Anisotropic Rabi model with a Kerr term: lowest level of a sector

A doublet (σz = ±1, σ₊ = σ₋† = |↑⟩⟨↓|) couples to an untruncated oscillator a. In units of a's quantum,
H = a†a + 0.25σz + 0.25a†²a² + 0.6(aσ₊ + a†σ₋) + (a†σ₊ + aσ₋).
Enclose the lowest energy E among the states that H connects to |0,↓⟩ (no quanta).

Bounds, which may include a small safety margin, are rounded outwards (lower ones down, upper ones up). Gaps, misses and percentage errors come from the printed numbers.

aσ₊ annihilates |0,↓⟩, and a†σ₊ and a†σ₋ alternately generate |0,↓⟩, |1,↑⟩, |2,↓⟩, |3,↑⟩, |4,↓⟩, …. In this chain d(n) = ⟨n|H|n⟩ and β(n) = ⟨n−1|H|n⟩², counting sites from 0.
|2j,↓⟩: d(2j) = 2j − 0.25 + 0.25(2j)(2j−1) = j² + 1.5j − 0.25, β(2j) = 0.36(2j).
|2j+1,↑⟩: d(2j+1) = (2j+1) + 0.25 + 0.25(2j+1)(2j) = j² + 2.5j + 1.25, β(2j+1) = 2j+1.
Thus d = −0.25, 1.25, 2.25, 4.75, 6.75, 10.25, 13.25, 17.75, … and β = 0, 1, 0.72, 3, 1.44, 5, 2.16, 7, ….

For any weight q > 0, a link can lower the energy by at most qψ(n)² + (β/q)ψ(n−1)², by a completed square. So H ≥ diag R, with R(n) = d(n) − q(n) − β(n+1)/q(n+1) and q(0) = 0. The weights q(2j) = 2j and q(2j+1) = 1.6(2j+1) give
R(2j) = j² + 1.5j − 0.25 − 2j − 0.625 = j² − 0.5j − 0.875,
R(2j+1) = j² + 2.5j + 1.25 − 1.6(2j+1) − 0.36 = j² − 0.7j − 0.71.
So R = −0.875, −0.71, −0.375, −0.41, 2.125, … and E ≥ R(0) = −0.875.

Now keep sites 0 to 4 exact. For the tail, q(2j) = 1.6(2j) and q(2j+1) = 1.6(2j+1) give
R(2j) = j² + 1.5j − 0.25 − 1.6(2j) − 0.625 = j² − 1.7j − 0.875,
R(2j+1) = j² + 2.5j + 1.25 − 1.6(2j+1) − 0.225 = j² − 0.7j − 0.575.
Beyond site 4, R(n) ≥ R(5) = 2.025 ≥ x = −0.815, so there the pivots of H − x, eliminated inwards by p(n) = d(n) − x − β(n+1)/p(n+1), are at least q(n). From q(5) = 8, rounding down:
p(4): 7.565 − 5/8 → 6.94
p(3): 5.565 − 1.44/6.94 → 5.357
p(2): 3.065 − 3/5.357 → 2.504
p(1): 2.065 − 0.72/2.504 → 1.777
p(0): 0.565 − 1/1.777 → 0.002
All are positive, so E ≥ −0.815. The state ψ = (50, −28, 10, −3) has Σψ² = 3393 and Σdψ² = −625 + 980 + 225 + 42.75 = 622.75, and the links subtract 2(1400√1 + 280√0.72 + 30√3) ≥ 3379, so ⟨H⟩ ≤ (622.75 − 3379)/3393 ≤ −0.812.

The coupling lowers the level by S = d(0) − E ≈ 0.563. Each row is a separate certificate, whose pivots keep more digits than the worked ones.
last site kept | lower (pivots) | upper (chain cut there) | gap/S | time
1 | −1.58 (tail) | −0.74 | 1.5 | 3 ms
2 | −0.815 | −0.800 | 0.027 | 3 ms
3 | −0.81326 | −0.81264 | 0.0011 | 4 ms
4 | −0.813205 | −0.813156 | 8.7e-5 | 4 ms
5 | −0.81319077 | −0.81319001 | 1.3e-6 | 4 ms
6 | −0.813190550 | −0.813190525 | 4.4e-8 | 4 ms
(tail): set by the least R further out.

The bound −0.875 misses by 11% of S, of which 87% is ⟨R⟩ − R(0) and 13% the dropped squares. Uncertified, ⟨a†a⟩ ≈ 0.296 and ⟨σz⟩ ≈ −0.527.

Second-order perturbation theory about site 0 gives −0.25 − 1/1.5 ≈ −0.9167, which is too low by 18% of S. Fourth order adds (1/1.5²)(1/1.5 − 0.72/2.5) ≈ 0.1683, and the sum, −0.7484, is too high by 12% of S. Without the odd links (rotating-wave approximation) the lowest level is the unpaired |0,↓⟩, at −0.25, which is too high by 100% of S.

With the couplings scaled by λ, new round weights, and the miss and S taken from each row's upper bound:
λ | bound from the least R | E | its miss/S
0.25 | −0.30000 | [−0.29104, −0.29103] | 22%
0.5 | −0.4500 | [−0.4077, −0.4076] | 27%
1.5 | −1.750 | [−1.389, −1.388] | 32%
2 | −2.402 | [−2.111, −2.110] | 16%
3 | −4.750 | [−3.968, −3.967] | 21%